Beyond T2 with three-electron density matrices: the phosphonium ion (PH₄⁺) with P–H at 2.8 Å, (8e, 8o)

The model geometry is Td, with these bond lengths in Å: each P–H 1.40. From there P–H1, P–H2, P–H3 and P–H4 are set to 2.8 Å, the pieces moving rigidly. H is the Coulomb Hamiltonian of 8 electrons in the 8 natural orbitals of a ¹A₁ CASSCF/cc-pVDZ solution, with 5 inner orbitals (3 a₁, 1 b₁, 1 b₂) kept full. This finite model is defined by its integrals in double precision, and its lower bounds say nothing about the continuum.

Orbitals (C2v labels; main atomic weights):
1 (a₁): P 3s
2 (a₁): σ(P–H); H 1s 60%, P 3p 40%
3 (b₁): σ(P–H1, P–H2); H1/H2 1s 60%, P 3p 40%
4 (b₂): σ(P–H3, P–H4); H3/H4 1s 60%, P 3p 40%
5 (a₁): σ*(P–H); H 1s 98%
6 (a₁): σ*(P–H); P 3p 59%, H 1s 40%
7 (b₁): σ*(P–H1, P–H2); P 3p 59%, H1/H2 1s 40%
8 (b₂): σ*(P–H3, P–H4); P 3p 59%, H3/H4 1s 40%

The determinant Φ with occupations |22220000⟩ lies at −342.0171 hartree. E is H's lowest singlet eigenvalue, in millihartree (mEh) from there, and −E will be called the correlation energy. How much of the gap that the two-electron conditions leave do the four three-electron conditions close, and which of them matter?

Energy bounds are rounded outwards (lower ones down, upper ones up). The gaps and percentages that follow come from the printed numbers, except the last sentence's shares, which are rounded to add up to 100%.

⟨H⟩ is linear in the one- and two-electron density matrices (the moments), so its minimum under conditions that every state obeys is a lower bound, here certified in interval arithmetic. The minimizing moments are called the optimum. With annihilators a, occupations n = a†a and their total N, ⟨B†B⟩ ≥ 0 for any linear combination B of monomials aa (D), a†a† (Q) or a†a (G). For aaa (T1) or a†aa (T2), the three-electron terms cancel in ⟨B†B + BB†⟩ ≥ 0. The moments are spin-invariant, and obey the sum rules ⟨X(N − 8)⟩ = ⟨XS_z⟩ = 0 for X = 1 or a†a.

Full CI (492 ¹A₁ functions) gives a state Ψ with the leading weights |22220000⟩ 0.306, |21121010⟩ 0.065, |21211001⟩ 0.065, |22201100⟩ 0.033, |22021100⟩ 0.033, |22202000⟩ 0.031. With such a weight, Φ may lie well above the Hartree–Fock determinant, which would make relative gaps look smaller. Another singlet lies only about 19 mEh higher, so an optimum may resemble a mixture of states more than Ψ. Ψ proves E ≤ −371.087 and is numerically exact, so a lower bound's gap to that is its own slack. With two-electron moments alone:
conditions | E ≥ | gap | gap over −E | seconds
DQG | −403.0 | 31.913 | 8.6% | 0.3
DQG+T1 | −386.80 | 15.713 | 4.2% | 0.7
DQG+T1+T2 | −375.49 | 4.403 | 1.2% | 2.0

T1 and T2 each ask only that a sum of two squares be positive. With three-electron moments as further unknowns, each square can be held positive alone: ⟨B†B⟩ ≥ 0 for B of type aaa (D3) and a†a†a† (Q3), which add up to T1, and a†aa (E3) and a†a†a (F3), which add up to T2. The sum rules, now also with X = a†a†aa, tie the 56 electron triples to the 28 pairs. The unknowns grow from 352 to 4,488, and the new conditions are matrices of these sizes, by spatial symmetry.
operators | a₁ | a₂ | b₁ | b₂
D3, Q3, spin 1/2 | 52 | 32 | 42 | 42
D3, Q3, spin 3/2 | 12 | 16 | 14 | 14
E3, F3, spin 1/2 | 160 | 96 | 128 | 128
E3, F3, spin 3/2 | 64 | 48 | 56 | 56

Each line below adds some of them to DQG+T1+T2. An eigenvalue is the least value of a condition's mean square over B with coefficients of norm 1, and the last column has those below −10⁻⁵ of the conditions left out, at the optimum found. That optimum is uncertified. Its three-electron moments do not enter ⟨H⟩ and need not be unique, so one violated inequality can sometimes be mended at no cost, even where the whole condition cannot.
added | E ≥ | gap over −E | share of the DQG+T1+T2 gap closed | seconds | eigenvalues
D3 and Q3 | −375.36 | 1.2% | 3.0% | 56 | E3 −0.052, F3 −0.051
E3 | −372.936 | 0.50% | 58% | 68 | D3 −0.00064, Q3 −0.0041, F3 −0.011
F3 | −375.13 | 1.1% | 8.2% | 71 | D3 −0.013, Q3 −0.00064, E3 −0.028
E3 and F3 | −372.201 | 0.30% | 75% | 75 | D3 −0.00088, Q3 −0.00015
all four | −372.087 | 0.27% | 77% | 78 | –

With D3 and Q3, the optimum violates E3, for example on orbitals 2 [σ(P–H)], 3 [σ(P–H1, P–H2)], 4 [σ(P–H3, P–H4)], 6 [σ*(P–H)], 7 [σ*(P–H1, P–H2)] and 8 [σ*(P–H3, P–H4)]. Take B₁ = a†₈↓a₆↑a₄↑, B₂ = a†₄↓a₆↑a₄↑, B₃ = a†₄↓a₈↑a₆↑ and B₄ = a†₂↓a₇↑a₃↑.
rounded mean of | Ψ | optimum
B₁†B₁ = n₄↑n₆↑(1−n₈↓) = n₄↑n₆↑ − n₄↑n₆↑n₈↓ | 0.0644 | 0.0708
B₂†B₂ = n₄↑(1−n₄↓)n₆↑ | 0.0224 | 0.0232
B₃†B₃ = (1−n₄↓)n₆↑n₈↑ | 0.0194 | 0.0220
B₄†B₄ = (1−n₂↓)n₃↑n₇↑ | 0.0093 | 0.0097
B₁†B₂ = −n₄↑n₆↑a†₄↓a₈↓ | 0.0061 | 0.0013
B₁†B₃ = n₆↑a†₄↑a†₄↓a₈↓a₈↑ | −0.0206 | −0.0280
B₁†B₄ = a†₄↑a†₆↑a₈↓a†₂↓a₇↑a₃↑ = −a†₂↓a†₄↑a†₆↑a₈↓a₇↑a₃↑ | −0.0074 | −0.0067
B₂†B₃ = −(1−n₄↓)n₆↑a†₄↑a₈↑ | 0.0101 | 0.0153
B₂†B₄ = a†₄↑a†₆↑a₄↓a†₂↓a₇↑a₃↑ = a†₂↓a†₄↑a†₆↑a₇↑a₄↓a₃↑ | 0.0014 | 0.0024
B₃†B₄ = a†₆↑a†₈↑a₄↓a†₂↓a₇↑a₃↑ = a†₂↓a†₆↑a†₈↑a₇↑a₄↓a₃↑ | 0.0033 | 0.0114
For B = B₁ − 2B₂ + 3B₃ − 2B₄, the last column gives ⟨B†B⟩ = 0.0708 + 4×0.0232 + 9×0.0220 + 4×0.0097 − 4×0.0013 − 6×0.0280 + 4×0.0067 − 12×0.0153 + 8×0.0024 − 12×0.0114 = −0.0472, against 0.0978 in Ψ. T2 lets this pass, because the optimum's ⟨BB†⟩ is about 4.7, which makes up for it. Imposing this 4×4 block alone gains next to nothing.

The optima can be compared with Ψ. In this selection, n with no arrow counts both spins, and S is an orbital's spin.
rounded mean of | Ψ | all four | DQG+T1+T2 | DQG
n₁ | 1.965 | 1.961 | 1.957 | 1.909
n₂, n₃, n₄ | 1.387 | 1.388 | 1.387 | 1.438
n₅ | 0.754 | 0.751 | 0.744 | 0.719
n₆, n₇, n₈ | 0.374 | 0.375 | 0.379 | 0.353
a†₇↑a†₇↓a₃↓a₃↑ | −0.170 | −0.173 | −0.178 | −0.236
a†₅↑a†₅↓a₂↓a₂↑ | −0.136 | −0.136 | −0.136 | −0.167
a†₆↑a†₆↓a₂↓a₂↑ | −0.102 | −0.107 | −0.118 | −0.201
S₂·S₃ | −0.082 | −0.082 | −0.079 | −0.084
S₅·S₆ | −0.080 | −0.079 | −0.080 | −0.074

So −372.087 ≤ E ≤ −371.087. The three-electron conditions divide the gap by about 4.403/1.000 = 4.4, for 39 times the run time. What is left is the sum of the certificate's squares in Ψ. In the one found, before rounding, E3 holds 58%, F3 holds 36%, D3 holds 3% and Q3 holds 3%.